Raising a lower bound with T1 and T2 operators, a few at a time: one Si=Si bond of disilene with the three bonds at Si2 each 8° out of plane

Disilene (H₄Si₂, SMILES [SiH2]=[SiH2], with its heavy atoms numbered from the left), with the three bonds at Si2 each 8° out of plane. Bond lengths in Å: Si1–Si2 2.20. We keep 4 electrons in 4 localized RHF/cc-pVDZ orbitals, and freeze the other 28. Filled in the mean field: 1 = σ(Si1–Si2), 2 = π(Si1–Si2). Empty: 3 = π*(Si1–Si2), 4 = σ*(Si1–Si2).

Let a_p and b_p remove an up and a down electron from orbital p, and E_pq = a_p†a_q + b_p†b_q. Then H = Σ h_pq E_pq + ½ Σ (pq|rs) (E_pq E_rs − δ_qr E_ps) is defined by these rounded integrals, with h_pq = h_qp and (pq|rs) = (qp|rs) = (rs|pq). Any others are set to zero. That can drop small repulsion integrals, apart from their mean field, which we add to h. With that and the rounding, this H is only a model of the active space. Energies are in millihartree.
h11 = −1720, h22 = −1220, h33 = −1040, h44 = −991, h12 = 6, h13 = 44, h14 = −9, h23 = −1, h24 = −67, h34 = −10
(11|11) = 493, (11|22) = 336, (11|33) = 311, (11|44) = 390, (22|22) = 306, (22|33) = 291, (22|44) = 298, (33|33) = 298, (33|44) = 294, (44|44) = 350
(12|12) = 54, (13|13) = 19, (14|14) = 67, (23|23) = 84, (24|24) = 19, (34|34) = 26
(11|12) = −6, (11|13) = −24, (11|23) = −3, (11|24) = 32, (22|13) = 7, (22|14) = 4, (22|23) = 7, (22|24) = 22, (22|34) = −2, (33|12) = −3, (33|13) = 3, (33|14) = −4, (33|23) = −5, (33|24) = 10, (33|34) = 2, (44|13) = −15, (44|14) = 2, (44|24) = 17
(12|14) = 20, (12|23) = 35, (12|34) = 19, (13|24) = 10, (13|34) = −2, (14|23) = 48, (14|34) = −15, (23|24) = −2, (23|34) = −14

E₀ is the lowest energy of this finite-basis H for 4 electrons with total spin 0. ⟨H⟩ is linear in the moments γ_pq = ⟨E_pq⟩ and Γ(pq|rs) = ⟨E_pq E_rs⟩ − δ_qr γ_ps, the spin-free one- and two-electron reduced density matrices (RDMs). As H is real, we can take the state to be real, with γ_pq = γ_qp and Γ(pq|rs) = Γ(rs|pq) = Γ(qp|sr). Minimizing ⟨H⟩ over all values of the moments that meet a chosen set of necessary conditions is a semidefinite program, and gives a lower bound (the variational 2-RDM method, or bootstrap).

Our operators are the excitations E_pq, the triplet excitations M_pq = √6 b_p†a_q, the singlet pairs S_pq = b_q a_p + b_p a_q, the triplet pairs T_pq = √6 a_q a_p, the hole pairs S† and T†, and c_p = √2 a_p and c†. The square roots only clear fractions. Averaging a state over all directions of its spin leaves γ and Γ unchanged, so we always do so, for trial states too. Then γ and Γ determine the averages of our operators' products, through ⟨a_p†a_q⟩ = γ_pq/2, ⟨a_p†b_r†b_s a_q⟩ = [2Γ(pq|rs) + Γ(ps|rq)]/6 and ⟨a_p†a_r†a_s a_q⟩ = [Γ(pq|rs) − Γ(ps|rq)]/6, and the same with a and b exchanged.

The N-representability conditions that we impose are:
- Sum rules, two for the number of electrons and one for the total spin: Σ γ_pp = 4, Σ_r Γ(pq|rr) = 3γ_pq and Σ_r Γ(pr|rq) = 0.
- The square O†O has ⟨O†O⟩ ≥ 0 for every real combination O of the operators in a chosen basis, so that their moment matrix ⟨A†B⟩ is positive semidefinite. It has a block for each type of operator, and the constant 1 counts as type E. Complete blocks give the P (S, T), Q (S†, T†) and G (E, M) conditions.

For a cubic operator O, the three-body terms cancel in the anticommutator {O†, O} = O†O + OO†, which we take as its square. So ⟨{O†, O}⟩ ≥ 0 is one more condition on the same moments (Erdahl). Cubic operators in the basis get blocks of their own, with entries ⟨{A†, B}⟩. The blocks Ec and Ma hold the products E_pq c_r (spin 1/2) and M_pq a_r (spin 3/2), and if complete they give the T2 condition. Sc and Ta hold S_pq c_r (spin 1/2) and T_pq a_r (spin 3/2), and give T1. Not all are independent, as S_pq c_r + S_qr c_p + S_rp c_q = 0. As in the T2′ condition, block Ec can also take linear operators L′ and L″, through ⟨(O + L′)†(O + L′) + (O + L″)(O + L″)†⟩ ≥ 0.

This H is small enough to diagonalize, so we do that first. To make a trial state, we take the main kets of the exact lowest state, and optimize and round their amplitudes. This trial state, which we don't normalize, gives an upper bound. In its kets, pq creates the singlet pair a_p†b_q† + a_q†b_p†, and pp creates a_p†b_p†.
ψ = 1000|11 22⟩ − 235|11 33⟩ − 51|22 44⟩ − 27|14 23⟩ − 24|13 22⟩ + 21|12 34⟩ − 20|11 24⟩ − 19|11 44⟩ + 17|33 44⟩ − 14|11 23⟩ + 7|13 44⟩ − 7|22 33⟩ + 7|24 33⟩ + 3|14 22⟩ − 3|14 33⟩
Its energy is U ≈ −3875.648, and its correlation energy, counted from its first ket, is 31. The orbitals hold 1.99, 1.89, 0.11 and 0.01 electrons. By the gap we mean U minus the lower bound, and by a gain or loss a rise or fall of the lower bound. We also use E₀ to judge our progress and decide when to stop.

We start with every linear and quadratic operator in the basis. The bound is then −3876.521.

At each step we look for single operators or small groups that would rule out the current minimizer, and shortlist them, mainly by cheap estimates that use ψ. We try each candidate by solving again, and keep the one that raises the bound most per operator. Those that we show or work through are picked afterwards: the winner, and a sample that favours large gains and violations. Choices are made before rounding, and ties or very near ties are broken arbitrarily. Gains, losses and computed bounds follow from the rounded gaps, so a very small gain or loss shows as zero. Moments, matrix entries, weights and other diagnostics are each rounded from unrounded values, so they can disagree in the last digits, or show as zero when small. Numbers are computed in floating point unless they are called proved. Proved bounds are rounded outwards, and the windows between them come from the printed numbers, as do percentages. By the minimizer we mean the optimal moments, taken near their analytic centre if they aren't unique.

The dual solution is a certificate: it writes ⟨H⟩ as the bound plus nonnegative terms, such as weighted squares. A term's slack is its value in ψ, so the slacks add up to the gap and show where the bound, or ψ, falls short. In a tight certificate, an operator's square can therefore have a large weight only if the operator nearly annihilates ψ. A certificate's split into squares isn't unique, so squares that we quote in different places can come from different splits. If a square averages to −v at the minimizer, forcing it up to zero should raise the bound by about kv²/2, where k is its stiffness. A new operator often gains more than that, since it allows other squares too. One extra solve gives the stiffness of every square: 1/k = gᵀ(∇²Φ)⁻¹g, where g is the gradient of that average with respect to the independent moments, and Φ = −μ Σ log det is the interior-point solver's barrier, summed over the blocks and scalar inequalities, at the central path's point with μ = gap/200.

Step 1. The gap is 0.873. We try 22 candidates, and show 8.
Terms with most slack, taking at most one from each block: the square of E23 + 0.88 E14 + 0.62 E12 + 0.29 E32 + … with weight 90 has 0.22; the square of S11† + 0.41 S22† − 0.37 S13† + 0.1 S33† + … with weight 39 has 0.05.
(a) The minimizer has γ33 = 0.117 (0.112 in ψ) and Γ(24|42) = −0.0121 (−0.0105 in ψ; coefficient 19 in ⟨H⟩, counting every term with this moment). For A = S24c3 and B = S12c4,
⟨{A†, A}⟩ = 4 − 2γ22 − 2γ33 − 2γ44 + Γ(22|33) + 2Γ(22|44) + 2Γ(24|42) + Γ(33|44) = −0.0010
⟨{A†, B}⟩ = γ13 − Γ(12|23) − Γ(13|22) + Γ(14|43) = 0.010, ⟨{B†, B}⟩ = 4 − 2γ11 − 2γ22 − 2γ44 + 2Γ(11|22) + Γ(11|44) + 2Γ(12|21) + Γ(22|44) = 0.019
So O = A − 0.4B has ⟨{O†, O}⟩ = −0.0060, against 0.0010 in ψ.
Adding S12c4 and S24c3 would give the enlarged matrix the lowest eigenvalue −0.0052, whose eigenvector's square has stiffness 12000, which suggests a gain of 0.16. They gain 0.132, and separately they gain 0.000 and 0.003.
(b) The minimizer has γ33 = 0.117 (0.112 in ψ) and Γ(24|42) = −0.0121 (−0.0105 in ψ; coefficient 19 in ⟨H⟩). For A = S24c3,
⟨{A†, A}⟩ = 4 − 2γ22 − 2γ33 − 2γ44 + Γ(22|33) + 2Γ(22|44) + 2Γ(24|42) + Γ(33|44) = −0.0010
So O = A has ⟨{O†, O}⟩ = −0.0010, against 0.0039 in ψ.
Adding S24c3 would give eigenvalue −0.0010 and stiffness 6600, so we expect 0.003. It gains 0.003.
(c) The minimizer has Γ(33|33) = 0.110 (0.104 in ψ). For A = M32a3 and B = M33a4,
⟨{A†, A}⟩ = 3γ33 − Γ(22|33) − 2Γ(23|32) − 3Γ(33|33) = 0.007
⟨{A†, B}⟩ = 2Γ(23|34) + Γ(24|33) = 0.0127, ⟨{B†, B}⟩ = 3γ33 − 3Γ(33|33) − Γ(33|44) − 2Γ(34|43) = 0.008
So O = A − B has ⟨{O†, O}⟩ = −0.010, against 0.0046 in ψ.
Adding M32a3 and M33a4 would give eigenvalue −0.0053 and stiffness 7300, so we expect 0.10. They gain 0.078, though neither helps alone.
Gains from other candidates: M21a2, M21a4 and M22a3 → 0.104; M21a2 and M22a3 → 0.074; M21a2, M22a3 and M43a4 → 0.110; S23c4 and S24c1 → 0.089; S24c3 and S44c3 → 0.113.
We keep S12c4 and S24c3. Since S12c4 takes an electron from the nearly empty σ*(Si1–Si2), and its adjoint puts an electron into the nearly full σ(Si1–Si2), both nearly annihilate ψ, and its square averages to only 0.019 there. The new certificate has S12c4 in the square of S24c3 − 0.45 S12c4, with weight 37, and its cross terms with S12c4 supply 33 of the coefficient 70 of Γ(12|23) in ⟨H⟩.

Step 2. The gap is 0.741. We try 27 candidates, and show 7.
Slack in each block or other part of the certificate, leaving out any that rounds to zero: E 0.52, M 0.06, S 0.04, S† 0.04, T 0.02, T† 0.02, Sc 0.04.
The minimizer has γ33 = 0.117 (0.112 in ψ) and γ44 = 0.0150 (0.0137 in ψ). For A = S24c3, B = S12c4 and C = S23c1,
⟨{A†, A}⟩ = 4 − 2γ22 − 2γ33 − 2γ44 + Γ(22|33) + 2Γ(22|44) + 2Γ(24|42) + Γ(33|44) = 0.00350
⟨{A†, B}⟩ = γ13 − Γ(12|23) − Γ(13|22) + Γ(14|43) = 0.00786, ⟨{B†, B}⟩ = 4 − 2γ11 − 2γ22 − 2γ44 + 2Γ(11|22) + Γ(11|44) + 2Γ(12|21) + Γ(22|44) = 0.0176
⟨{A†, C}⟩ = γ14 − Γ(12|24) + Γ(13|34) − Γ(14|22) = 0.0023, ⟨{B†, C}⟩ = γ34 + Γ(13|41) − Γ(22|34) − Γ(23|42) = −0.0020, ⟨{C†, C}⟩ = 4 − 2γ11 − 2γ22 − 2γ33 + Γ(11|22) + Γ(11|33) + 2Γ(22|33) + 2Γ(23|32) = 0.020
So O = A − 0.5B − 0.2C has ⟨{O†, O}⟩ = −0.00048, against 0.0013 in ψ.
Adding S23c1 would give eigenvalue −0.00042 and stiffness 58000, so we expect 0.005. It gains 0.010.
Other candidates:
add | lowest eigenvector of the enlarged matrix | eigenvalue −v | eigenvector's square in ψ | k | kv²/2 | gain
M11a2, M11a4, M21a3, M31a2, M31a4 | 0.6 M31a4 − 0.5 M11a2 + 0.5 M11a4 − 0.2 M21a3 + … | −0.0060 | 0.00042 | 10000 | 0.18 | 0.247
M11a2, M11a4, M31a2, M31a4 | 0.7 M31a4 − 0.6 M11a2 + 0.5 M11a4 + 0.02 M31a2 | −0.0053 | 0.00009 | 9700 | 0.14 | 0.190
M21a2, M21a3, M23a4, M31a3, M32a4 | 0.7 M32a4 + 0.6 M31a3 − 0.3 M21a2 − 0.1 M23a4 + … | −0.0066 | 0.00066 | 13000 | 0.28 | 0.199
S11c4, S13c4, S23c1, S34c1 | 0.6 S11c4 − 0.5 S23c1 − 0.5 S13c4 + 0.4 S34c1 + … | −0.0070 | 0.0010 | 5600 | 0.14 | 0.163
S22c1, S22c3 | 0.9 S22c3 + 0.4 S24c3 + 0.1 S12c4 + 0.019 S22c1 | −0.0038 | 0.00040 | 6300 | 0.045 | 0.082
S44c3 | S24c3 − 0.2 S12c4 − 0.019 S44c3 | −0.0011 | 0.00054 | 27000 | 0.016 | 0.030
We keep M11a2, M11a4, M21a3, M31a2 and M31a4. To see why M21a3 and M31a2 go together, note that M21a3|11 33⟩ = −M31a2|11 22⟩. These kets have amplitudes −235 and 1000 in ψ, so they cancel in M21a3 − 0.23 M31a2. Its square averages to 0.013 in ψ, against 0.32 for M21a3 alone. The new certificate has M31a2 in the square of M31a4 + 0.98 M11a4 − 0.92 M11a2 − 0.4 M21a3 + 0.12 M31a2, with weight 22, and its cross terms with M31a2 supply 9.4 of the coefficient 14 of Γ(13|22) in ⟨H⟩.

Step 3. The gap is 0.494. We try 45 candidates, and show 9.
Terms with most slack: the square of E23 + 0.79 E14 + 0.63 E12 − 0.42 E34 + … with weight 95 has 0.18; the square of M14 + 0.22 M23 + 0.12 M12 − 0.1 M34 + … with weight 50 has 0.038.
(a) The minimizer has Γ(23|23) = −0.448 (−0.442 in ψ; coefficient 84 in ⟨H⟩) and Γ(12|34) = −0.0401 (−0.0369 in ψ; coefficient 38 in ⟨H⟩). For A = M22a4, B = M21a3, C = M31a2 and D = M32a4,
⟨{A†, A}⟩ = 3γ22 − 3Γ(22|22) − Γ(22|44) − 2Γ(24|42) = 0.0258
⟨{A†, B}⟩ = Γ(12|34) − Γ(14|32) = −0.0824, ⟨{B†, B}⟩ = 3γ22 − 2Γ(11|22) + Γ(11|33) − Γ(12|21) − Γ(13|31) − 2Γ(22|33) − Γ(23|32) = 0.3357
⟨{A†, C}⟩ = Γ(13|24) + 2Γ(14|23) = −0.286, ⟨{B†, C}⟩ = −3Γ(23|23) = 1.345, ⟨{C†, C}⟩ = 3γ33 + Γ(11|22) − 2Γ(11|33) − Γ(12|21) − Γ(13|31) − 2Γ(22|33) − Γ(23|32) = 5.62
⟨{A†, D}⟩ = 3γ23 − 3Γ(22|23) − 2Γ(23|44) − Γ(24|43) = 0.027, ⟨{B†, D}⟩ = 0, ⟨{C†, D}⟩ = Γ(12|24) + Γ(13|34) − Γ(14|22) + 2Γ(14|33) = −0.02, ⟨{D†, D}⟩ = 3γ33 − 2Γ(22|33) + Γ(22|44) − Γ(23|32) − Γ(24|42) − 2Γ(33|44) − Γ(34|43) = 0.34
So O = A + 0.9B − 0.16C − 0.1D has ⟨{O†, O}⟩ = −0.0052, against 0.00060 in ψ.
Adding M22a4 and M32a4 would give eigenvalue −0.0038 and stiffness 9100, so we expect 0.066. They gain 0.110, and separately they gain 0.025 and 0.001.
(b) The minimizer has Γ(11|33) = 0.220 (0.215 in ψ). For A = M11a4, B = M12a3 and C = M21a3,
⟨{A†, A}⟩ = 3γ11 − 3Γ(11|11) − Γ(11|44) − 2Γ(14|41) = 0.0082
⟨{A†, B}⟩ = Γ(12|43) − Γ(13|42) = −0.0058, ⟨{B†, B}⟩ = 3γ11 − 2Γ(11|22) − 2Γ(11|33) − Γ(12|21) − Γ(13|31) + Γ(22|33) − Γ(23|32) = 0.0041
⟨{A†, C}⟩ = −2Γ(12|34) − Γ(14|32) = 0.038, ⟨{B†, C}⟩ = −3Γ(12|12) = −0.006, ⟨{C†, C}⟩ = 3γ22 − 2Γ(11|22) + Γ(11|33) − Γ(12|21) − Γ(13|31) − 2Γ(22|33) − Γ(23|32) = 0.34
So O = A + B − 0.1C has ⟨{O†, O}⟩ = −0.0023, against 0.00065 in ψ.
Adding M12a3 would give eigenvalue −0.0017 and stiffness 16000, so we expect 0.023. It gains 0.051.
Gains from other candidates: M13a4 → 0.026; M22a4 → 0.025; M22a4, M32a4 and M33a4 → 0.110; M32a3 → 0.012; M33a4 → 0.025; S11c3 → 0.028; S22c1 and S22c3 → 0.032.
We keep M22a4 and M32a4.

Step 4. The gap is 0.384. We try 40 candidates, and show 11.
Slack by part: E 0.231, M 0.017, S 0.042, S† 0.008, T 0.012, T† 0.012, Ma 0.045, Sc 0.017.
(a) The minimizer has Γ(11|33) = 0.221 (0.215 in ψ). For A = M31a4, B = M21a3 and C = M41a3,
⟨{A†, A}⟩ = 3γ33 − 2Γ(11|33) + Γ(11|44) − Γ(13|31) − Γ(14|41) − 2Γ(33|44) − Γ(34|43) = 0.0040
⟨{A†, B}⟩ = −3Γ(23|43) = −0.0316, ⟨{B†, B}⟩ = 3γ22 − 2Γ(11|22) + Γ(11|33) − Γ(12|21) − Γ(13|31) − 2Γ(22|33) − Γ(23|32) = 0.34
⟨{A†, C}⟩ = −3Γ(34|34) = −0.0257, ⟨{B†, C}⟩ = 3γ24 − 2Γ(11|24) − Γ(12|41) − Γ(23|34) − 2Γ(24|33) = −0.001, ⟨{C†, C}⟩ = 3γ44 + Γ(11|33) − 2Γ(11|44) − Γ(13|31) − Γ(14|41) − 2Γ(33|44) − Γ(34|43) = 0.34
So O = A + 0.1B + 0.08C has ⟨{O†, O}⟩ = −0.00087, against 0.00015 in ψ.
Adding M41a3 would give eigenvalue −0.0014 and stiffness 59000, so we expect 0.058. It gains 0.084.
(b) The minimizer has γ33 = 0.1152 (0.1123 in ψ) and Γ(24|42) = −0.0116 (−0.0105 in ψ; coefficient 19 in ⟨H⟩). For A = S24c3 and B = S44c3,
⟨{A†, A}⟩ = 4 − 2γ22 − 2γ33 − 2γ44 + Γ(22|33) + 2Γ(22|44) + 2Γ(24|42) + Γ(33|44) = 0.00315
⟨{A†, B}⟩ = −4γ24 + 2Γ(24|33) + 4Γ(24|44) = 0.164, ⟨{B†, B}⟩ = 8 − 4γ33 − 8γ44 + 4Γ(33|44) + 4Γ(44|44) = 7.48
So O = A − 0.02B has ⟨{O†, O}⟩ = −0.00042, against 0.00081 in ψ.
Adding S44c3 would give eigenvalue −0.00076 and stiffness 58000, so we expect 0.017. It gains 0.015.
Gains from other candidates: M11a3 → 0.003; M12a3 → 0.055; M13a4 → 0.072; M13a4 and M33a4 → 0.072; M31a3 → 0.007; M32a3 → 0.059; M43a4 → 0.009; S22c4 → 0.009; S23c1 → 0.009.
We keep M41a3, which takes two electrons from σ(Si1–Si2) and π*(Si1–Si2) and puts one into σ*(Si1–Si2).

Step 5. The gap is 0.300. We try 43 candidates, and show 8.
Terms with most slack: the square of E14 + 0.49 E23 + 0.19 E32 − 0.11 E34 + … with weight 191 has 0.12; the square of S34 + 0.07 S12 − 0.06 S23 − 0.05 S14 + … with weight 155 has 0.05.
(a) The minimizer has Γ(12|34) = −0.0383 (−0.0369 in ψ; coefficient 38 in ⟨H⟩) and Γ(14|41) = 0.0031 (0.0025 in ψ; coefficient 67 in ⟨H⟩). For A = M11a4, B = M21a3, C = M31a2 and D = M13a4,
⟨{A†, A}⟩ = 3γ11 − 3Γ(11|11) − Γ(11|44) − 2Γ(14|41) = 0.00784
⟨{A†, B}⟩ = −2Γ(12|34) − Γ(14|32) = 0.0357, ⟨{B†, B}⟩ = 3γ22 − 2Γ(11|22) + Γ(11|33) − Γ(12|21) − Γ(13|31) − 2Γ(22|33) − Γ(23|32) = 0.3332
⟨{A†, C}⟩ = −2Γ(13|24) − Γ(14|23) = 0.1258, ⟨{B†, C}⟩ = −3Γ(23|23) = 1.339, ⟨{C†, C}⟩ = 3γ33 + Γ(11|22) − 2Γ(11|33) − Γ(12|21) − Γ(13|31) − 2Γ(22|33) − Γ(23|32) = 5.62
⟨{A†, D}⟩ = −3Γ(11|13) + Γ(13|44) − Γ(14|43) = 0.142, ⟨{B†, D}⟩ = 3Γ(12|14) = −0.016, ⟨{C†, D}⟩ = 0, ⟨{D†, D}⟩ = 3γ11 − 2Γ(11|33) − 2Γ(11|44) − Γ(13|31) − Γ(14|41) + Γ(33|44) − Γ(34|43) = 5.62
So O = A − 0.4B + 0.07C − 0.03D has ⟨{O†, O}⟩ = −0.0011, against 0.00061 in ψ.
Adding M13a4 would give eigenvalue −0.0016 and stiffness 40000, so we expect 0.051. It gains 0.095.
(b) The minimizer has Γ(13|22) = −0.096 (−0.089 in ψ; coefficient 14 in ⟨H⟩) and γ33 = 0.1143 (0.1123 in ψ). For A = S24c3, B = S12c4 and C = S13c2,
⟨{A†, A}⟩ = 4 − 2γ22 − 2γ33 − 2γ44 + Γ(22|33) + 2Γ(22|44) + 2Γ(24|42) + Γ(33|44) = 0.00275
⟨{A†, B}⟩ = γ13 − Γ(12|23) − Γ(13|22) + Γ(14|43) = 0.00722, ⟨{B†, B}⟩ = 4 − 2γ11 − 2γ22 − 2γ44 + 2Γ(11|22) + Γ(11|44) + 2Γ(12|21) + Γ(22|44) = 0.0190
⟨{A†, C}⟩ = γ14 − Γ(12|24) − Γ(13|34) − Γ(14|22) − Γ(14|33) = 0.00008, ⟨{B†, C}⟩ = γ34 − Γ(11|34) − Γ(13|41) + Γ(23|42) = 0.0024, ⟨{C†, C}⟩ = 4 − 2γ11 − 2γ22 − 2γ33 + Γ(11|22) + 2Γ(11|33) + 2Γ(13|31) + Γ(22|33) = 0.0041
So O = A − 0.4B + 0.2C has ⟨{O†, O}⟩ = −0.00017, against 0.0011 in ψ.
Adding S13c2 would give eigenvalue −0.00015 and stiffness 67000, so we expect 0.001. It gains 0.001.
Gains from other candidates: M12a3 → 0.013; M21a2 → 0.020; M32a3 → 0.059; S13c4 → 0.004; S22c3 → 0.001; S44c3 → 0.005.
We keep M13a4, which takes two electrons from π*(Si1–Si2) and σ*(Si1–Si2) and puts one into σ(Si1–Si2). Note that (M11a4)†|13 22⟩ = −(M13a4)†|11 22⟩. These kets have amplitudes −24 and 1000 in ψ, so they cancel in the adjoint of M11a4 − 0.024 M13a4. Its square averages to 0.0054 in ψ, against 0.0085 for M11a4 alone. The new certificate has M13a4 in the square of M11a4 + 0.37 M22a4 − 0.08 M21a3 − 0.021 M13a4 + …, with weight 118, and its cross terms with M13a4 supply −4.9 of the coefficient −30 of Γ(13|44) in ⟨H⟩.

Step 6. The gap is 0.205. We try 38 candidates.
Slack by part: E 0.107, M 0.013, S 0.056, S† 0.008, T 0.005, T† 0.005, Ma 0.007, Sc 0.004.
Terms with most slack: the square of E14 + 0.34 E23 + 0.15 E32 + 0.1 E12 + … with weight 253 has 0.09; the square of S34 + 0.07 S12 − 0.07 S23 − 0.03 S14 + … with weight 170 has 0.05.
As a check, we then solve for each operator not yet in block Ma, with these gains: M11a3 → 0.001; M12a3 → 0.033; M12a4 → 0.000; M21a2 → 0.007; M21a4 → 0.004; M22a3 → 0.006; M23a4 → 0.012; M31a3 → 0.007; M32a3 → 0.015; M33a4 → 0.000; M41a2 → 0.001; M41a4 → 0.003; M42a3 → 0.006; M42a4 → 0.015; M43a4 → 0.004.
And for each not yet in block Sc: S11c2 → 0.000; S11c3 → 0.001; S11c4 → 0.000; S12c3 → 0.001; S13c2 → 0.000; S13c4 → 0.002; S14c2 → 0.000; S14c3 → 0.000; S22c1 → 0.000; S22c3 → 0.000; S22c4 → 0.002; S23c1 → 0.002; S23c4 → 0.000; S24c1 → 0.000; S33c1 → 0.000; S33c2 → 0.001; S33c4 → 0.002; S34c1 → 0.000; S34c2 → 0.000; S44c1 → 0.000; S44c2 → 0.000; S44c3 → 0.004.
The best of these is also the best of our candidates. We keep M12a3, which takes two electrons from π(Si1–Si2) and π*(Si1–Si2) and puts one into σ(Si1–Si2). Since M12a3 puts an electron into the nearly full σ(Si1–Si2), and its adjoint puts an electron into the nearly full π(Si1–Si2), both nearly annihilate ψ, and its square averages to only 0.0048 there. The new certificate has M12a3 in the square of M12a3 − 0.62 M22a4 − 0.36 M11a4 − 0.09 M41a3 + …, with weight 46, and its cross terms with M12a3 supply 24 of the coefficient 40 of Γ(12|14) in ⟨H⟩.

Step 7. The gap is 0.172. We try 38 candidates, and show 10.
add | eigenvector | −v | in ψ | k | kv²/2 | gain
M21a2 | 0.5 M21a2 + 0.5 M21a3 + 0.4 M31a4 + 0.3 M22a4 + … | −0.0019 | 0.0012 | 2200 | 0.004 | 0.013
M22a3 | 0.6 M11a2 − 0.5 M21a3 − 0.4 M22a4 − 0.4 M22a3 + … | −0.00065 | 0.00038 | 27000 | 0.006 | 0.013
M22a3, M43a4 | 0.7 M22a3 + 0.5 M43a4 + 0.4 M22a4 + 0.3 M21a3 + … | −0.0023 | 0.00016 | 6500 | 0.017 | 0.023
M23a4, M31a3 | 0.5 M31a3 + 0.5 M32a4 − 0.4 M31a4 − 0.4 M12a3 + … | −0.0028 | 0.00021 | 3000 | 0.012 | 0.020
M31a3 | 0.6 M31a4 + 0.5 M21a3 − 0.4 M31a3 − 0.3 M11a4 + … | −0.0013 | 0.0012 | 4500 | 0.004 | 0.011
M41a4 | 0.5 M12a3 − 0.5 M11a2 − 0.4 M11a4 + 0.3 M41a4 + … | −0.00022 | 0.00028 | 64000 | 0.002 | 0.003
S11c3, S33c4 | 0.9 S24c3 − 0.5 S12c4 − 0.05 S11c3 + 0.008 S33c4 | −0.0010 | 0.00013 | 30000 | 0.015 | 0.004
S23c1, S24c1, S33c1 | 0.8 S24c1 + 0.5 S24c3 − 0.3 S12c4 − 0.1 S23c1 + … | −0.0013 | 0.00046 | 12000 | 0.010 | 0.004
S33c2 | 0.9 S24c3 − 0.4 S12c4 + 0.2 S33c2 | −0.00040 | 0.00071 | 25000 | 0.002 | 0.001
S33c4 | 0.9 S24c3 − 0.4 S12c4 + 0.008 S33c4 | −0.00052 | 0.00061 | 26000 | 0.004 | 0.001
We keep M21a2, which takes two electrons from σ(Si1–Si2) and π(Si1–Si2) and puts one into π(Si1–Si2). The new certificate has M21a2 in the square of M31a4 + 0.88 M22a4 + 0.82 M11a4 + 0.26 M21a2 + …, with weight 14.

Step 8. The gap is 0.159. We try 39 candidates, and show 6.
add | eigenvector | −v | in ψ | k | kv²/2 | gain
M21a4 | 0.6 M31a4 + 0.5 M21a4 + 0.5 M11a2 − 0.2 M12a3 + … | −0.0012 | 0.00014 | 3900 | 0.003 | 0.007
M23a4 | 0.5 M12a3 + 0.5 M21a2 − 0.4 M22a4 + 0.07 M23a4 + … | −0.0010 | 0.00045 | 12000 | 0.006 | 0.013
M32a3 | 0.7 M32a3 − 0.5 M21a3 + 0.3 M11a4 − 0.3 M12a3 + … | −0.00034 | 0.000060 | 100000 | 0.006 | 0.010
M41a4 | 0.6 M11a2 − 0.5 M21a3 + 0.4 M11a4 − 0.3 M41a4 + … | −0.00029 | 0.00023 | 60000 | 0.003 | 0.005
M42a3 | 0.7 M22a4 + 0.5 M42a3 + 0.4 M21a3 − 0.2 M21a2 + … | −0.0014 | 0.00075 | 2100 | 0.002 | 0.003
S11c3, S33c4 | 0.9 S24c3 − 0.5 S12c4 − 0.05 S11c3 + 0.007 S33c4 | −0.00089 | 0.00013 | 42000 | 0.017 | 0.005
We keep M23a4, which takes two electrons from π*(Si1–Si2) and σ*(Si1–Si2) and puts one into π(Si1–Si2).

Step 9. The gap is 0.146. We try 36 candidates, and show 12.
Slack by part: E 0.078, M 0.008, S 0.038, S† 0.011, Ma 0.008, Sc 0.003.
Terms with most slack: the square of E14 + 0.29 E23 − 0.15 E34 + 0.14 E32 + … with weight 263 has 0.077; the square of S34 − 0.1 S23 − 0.07 S14 + 0.07 S12 + … with weight 131 has 0.034.
(a) The minimizer has Γ(44|44) = 0.0066 (0.0063 in ψ) and Γ(12|42) = 0.0007 (0.0001 in ψ; coefficient 0 in ⟨H⟩). For A = M42a4, B = M21a4, C = M41a3 and D = M13a4,
⟨{A†, A}⟩ = 3γ44 − Γ(22|44) − 2Γ(24|42) − 3Γ(44|44) = 0.02673
⟨{A†, B}⟩ = −3Γ(12|42) = −0.00203, ⟨{B†, B}⟩ = 3γ22 − 2Γ(11|22) + Γ(11|44) − Γ(12|21) − Γ(14|41) − 2Γ(22|44) − Γ(24|42) = 0.0062
⟨{A†, C}⟩ = Γ(12|34) − Γ(14|32) = −0.0784, ⟨{B†, C}⟩ = −3Γ(24|34) = −0.0010, ⟨{C†, C}⟩ = 3γ44 + Γ(11|33) − 2Γ(11|44) − Γ(13|31) − Γ(14|41) − 2Γ(33|44) − Γ(34|43) = 0.328
⟨{A†, D}⟩ = −Γ(13|24) − 2Γ(14|23) = 0.2789, ⟨{B†, D}⟩ = −3Γ(12|13) = 0.001, ⟨{C†, D}⟩ = 3Γ(14|14) = −0.317, ⟨{D†, D}⟩ = 3γ11 − 2Γ(11|33) − 2Γ(11|44) − Γ(13|31) − Γ(14|41) + Γ(33|44) − Γ(34|43) = 5.62
So O = A + 0.3B + 0.2C − 0.04D has ⟨{O†, O}⟩ = −0.00056, against 0.00036 in ψ.
Adding M21a4 and M42a4 would give eigenvalue −0.0017 and stiffness 710, so we expect 0.001. They gain 0.012, and separately they gain 0.002 and 0.006.
(b) The minimizer has Γ(24|42) = −0.0112 (−0.0105 in ψ; coefficient 19 in ⟨H⟩) and γ44 = 0.0140 (0.0137 in ψ). For A = S24c3, B = S12c4 and C = S12c3,
⟨{A†, A}⟩ = 4 − 2γ22 − 2γ33 − 2γ44 + Γ(22|33) + 2Γ(22|44) + 2Γ(24|42) + Γ(33|44) = 0.00281
⟨{A†, B}⟩ = γ13 − Γ(12|23) − Γ(13|22) + Γ(14|43) = 0.00724, ⟨{B†, B}⟩ = 4 − 2γ11 − 2γ22 − 2γ44 + 2Γ(11|22) + Γ(11|44) + 2Γ(12|21) + Γ(22|44) = 0.0186
⟨{A†, C}⟩ = −2γ14 + 2Γ(12|24) + 2Γ(14|22) + Γ(14|33) = −0.0020, ⟨{B†, C}⟩ = −2γ34 + Γ(11|34) + Γ(22|34) = 0.0003, ⟨{C†, C}⟩ = 4 − 2γ11 − 2γ22 − 2γ33 + 2Γ(11|22) + Γ(11|33) + 2Γ(12|21) + Γ(22|33) = 0.019
So O = A − 0.4B + 0.1C has ⟨{O†, O}⟩ = −0.00024, against 0.00087 in ψ.
Adding S12c3 would give eigenvalue −0.00019 and stiffness 39000, so we expect 0.001. It gains 0.001.
Gains from other candidates: M21a4 → 0.002; M22a3 → 0.002; M32a3 → 0.006; M42a3 → 0.003; M42a4 → 0.006; S11c3 and S22c4 → 0.004; S13c4 → 0.001; S23c1 → 0.001; S24c1 and S33c1 → 0.003; S44c3 → 0.002.
We keep M21a4 and M42a4.

Step 10. The gap is 0.134. We try 32 candidates, and show 6.
add | eigenvector | −v | in ψ | k | kv²/2 | gain
M41a2 | 0.7 M21a2 + 0.4 M21a4 − 0.4 M32a4 − 0.023 M41a2 + … | −0.0010 | 0.00033 | 7200 | 0.004 | 0.004
M41a4 | 0.6 M31a4 − 0.4 M41a4 + 0.4 M32a4 + 0.4 M42a4 + … | −0.00023 | 0.000017 | 110000 | 0.003 | 0.004
M42a3 | 0.5 M22a4 − 0.5 M42a3 + 0.4 M21a2 + 0.4 M21a3 + … | −0.0012 | 0.00008 | 4400 | 0.003 | 0.008
S22c3, S24c1, S44c3 | 0.7 S24c3 + 0.5 S24c1 − 0.4 S22c3 − 0.3 S12c4 + … | −0.0016 | 0.00021 | 4300 | 0.006 | 0.002
S22c4, S44c3 | S24c3 − 0.2 S12c4 − 0.03 S22c4 − 0.013 S44c3 | −0.00092 | 0.000053 | 14000 | 0.006 | 0.002
S24c1, S33c1 | 0.9 S24c1 + 0.3 S24c3 − 0.2 S12c4 − 0.08 S33c1 | −0.00079 | 0.00014 | 10000 | 0.003 | 0.001
We keep M42a3, which takes two electrons from π(Si1–Si2) and π*(Si1–Si2) and puts one into σ*(Si1–Si2). The new certificate has M42a3 in the square of M21a2 − 0.81 M42a3 − 0.63 M32a4 − 0.21 M42a4 + …, with weight 25.

Step 11. The gap is 0.126. We try 22 candidates, and show 8.
add | eigenvector | −v | in ψ | k | kv²/2 | gain
M12a4 | 0.7 M42a4 − 0.5 M12a3 − 0.2 M21a4 − 0.017 M12a4 + … | −0.000046 | 0.000051 | 290000 | <0.001 | 0.002
M12a4, M22a3 | 0.8 M22a3 + 0.3 M42a4 + 0.3 M21a2 + 0.3 M42a3 + … | −0.00053 | 0.000029 | 13000 | 0.002 | 0.004
M31a3 | 0.6 M21a2 + 0.4 M31a3 − 0.4 M42a3 + 0.3 M42a4 + … | −0.00011 | 0.000010 | 340000 | 0.002 | 0.005
M41a4 | 0.6 M41a4 + 0.6 M42a3 − 0.3 M21a2 − 0.3 M42a4 + … | −0.00018 | 0.000019 | 130000 | 0.002 | 0.005
M43a4 | 0.7 M42a4 + 0.3 M43a4 − 0.3 M21a4 − 0.2 M12a3 + … | −0.00033 | 0.00012 | 20000 | 0.001 | 0.003
S11c3, S14c3, S22c4 | 0.8 S24c3 − 0.5 S12c4 − 0.05 S11c3 + 0.04 S14c3 + … | −0.00030 | 0.000092 | 27000 | 0.001 | 0.001
S11c3, S22c4 | 0.8 S24c3 − 0.5 S12c4 − 0.05 S11c3 − 0.03 S22c4 | −0.00026 | 0.00011 | 26000 | 0.001 | 0.001
S11c3, S24c1, S33c1 | 0.7 S24c1 + 0.5 S24c3 − 0.4 S12c4 − 0.08 S33c1 + … | −0.00027 | 0.00010 | 11000 | <0.001 | 0.000
We keep M31a3, which takes two electrons from σ(Si1–Si2) and π*(Si1–Si2) and puts one into π*(Si1–Si2).

Step 12. The gap is 0.121. We try 13 candidates.
As a check, we then solve for each operator not yet in block Ma, with these gains: M11a3 → 0.002; M12a4 → 0.001; M22a3 → 0.001; M32a3 → 0.000; M33a4 → 0.000; M41a2 → 0.000; M41a4 → 0.000; M43a4 → 0.002.
The best of these is also the best of our candidates. We keep M11a3, which takes two electrons from σ(Si1–Si2) and π*(Si1–Si2) and puts one into σ(Si1–Si2).

At step 12 we also tried adding many operators at once and pruning them, but got no better small group. With 19 operators added, the bound is −3875.767 and the gap is 0.119. We stop here, after trying one more step and undoing it, because its best candidate, M12a4, M22a3 and M41a2, would gain 0.004, which is only 0.0013 per operator. Adding many operators at once and pruning them gives no better small group.

To judge what completing one block would gain, we can add up kv²/2 over the negative eigenvectors that it would have at the last minimizer:
block | lowest eigenvalue | Σ kv²/2 | gain
Ec | −0.0020 | 0.21 | 0.109
Ma | −0.00020 | 0.001 | 0.004
Sc | −0.00020 | 0.001 | 0.004
Ta | 0 | 0 | 0.000
Completing every cubic block would leave a gap of 0.010.

Call an orbital full if it holds over 1.5 electrons in ψ, empty if under 0.5, and otherwise half-full. This is what the bound loses when a whole class of operators is taken out of the basis, leaving aside the constant and any linear operators:
block | takes electrons from | puts them into | operators | loss
Ma | full, full | full | 2 | 0.029
Ma | empty, full | full | 6 | 0.175
Ma | empty, empty | full | 2 | 0.072
Ma | full, full | empty | 1 | 0.009
Ma | empty, full | empty | 6 | 0.155
Sc | empty, full, full | – | 1 | 0.000
Sc | empty, empty, full | – | 1 | 0.000

A cheaper search takes the candidate with the highest score per operator at each step, without trying the others. Let −v be the lowest eigenvalue that the candidate's block would have at the minimizer, and s the average in ψ of that eigenvector's square. To offset the factors √6, we divide the violations in blocks Ma and Ta by 1.5 before comparing them. From the same start, each score picks up to 13 operators, and stops sooner if it finds no candidate that fits. These are its picks, and the gap after each:
By the violation v: S22c1, S22c3, S23c4 and S33c1 → 0.688; S22c4 → 0.576; S24c1 → 0.439; S44c3 → 0.320; S13c4 → 0.285; S34c2 → 0.255; S23c1 → 0.241; S11c3 → 0.207; S11c4 and S34c1 → 0.183.
By the relative violation v/(v + s): S24c1 and S33c1 → 0.800; S14c2 → 0.794; S22c3 → 0.645; S24c3 → 0.614; S44c1 → 0.569; S44c3 → 0.438; S11c3 → 0.362; S33c4 → 0.311; S13c4 → 0.284; S12c3 → 0.269; S33c2 → 0.264; S14c3 → 0.225.
By their product v²/(v + s): S22c1, S22c3, S23c4 and S33c1 → 0.688; S24c1 → 0.555; S22c4 → 0.439; S44c3 → 0.320; S13c4 → 0.285; S34c2 → 0.255; S44c1 → 0.221; S11c2 and S13c2 → 0.193; S11c3 → 0.172.
By the estimate kv²/2, capped at gap × v/(v + s): S12c4 and S24c3 → 0.741; M12a3, M22a4 and M32a3 → 0.599; M21a3, M31a2 and M32a4 → 0.420; S44c3 → 0.381; M11a2 → 0.337; M13a4 → 0.279; M31a4 and M41a3 → 0.207.
The search above, which also tried larger groups, left 0.159 after 13 operators.

The sum-of-squares certificate for the conditions that we chose, rounded to rational numbers and verified in exact arithmetic, proves E₀ ≥ −3875.768. These are some of its main squares:
weight | operator | slack
261 | E14 + 0.27 E23 + 0.14 E32 − 0.1 E34 + … | 0.069
55 | S33 + 0.5 S44 + 0.24 S22 − 0.21 S24 + … | 0.007
98 | M42a4 − 0.49 M11a2 − 0.27 M11a4 + 0.15 M41a3 + … | 0.002
63 | M11a4 − 0.71 M12a3 + 0.67 M22a4 + 0.23 M11a2 + … | 0.001
58 | M21a2 − 0.76 M42a3 + 0.4 M31a3 − 0.25 M32a4 + … | 0.001
17 | M22a4 − 0.95 M12a3 − 0.61 M31a4 + 0.55 M21a3 + … | 0.001
Note that S33|11 33⟩ = S22|11 22⟩. These kets have amplitudes −235 and 1000 in ψ, so they cancel in S33 + 0.23 S22. Its square averages to 0.0010 in ψ, against 0.21 for S33 alone.

With the trial state, we have proved −3875.768 ≤ E₀ ≤ −3875.647, a window of 0.121, or 0.39% of ψ's correlation energy. Our earlier diagonalization gave E₀ ≈ −3875.658, so the lower bound is off by 0.110 and the upper by 0.011.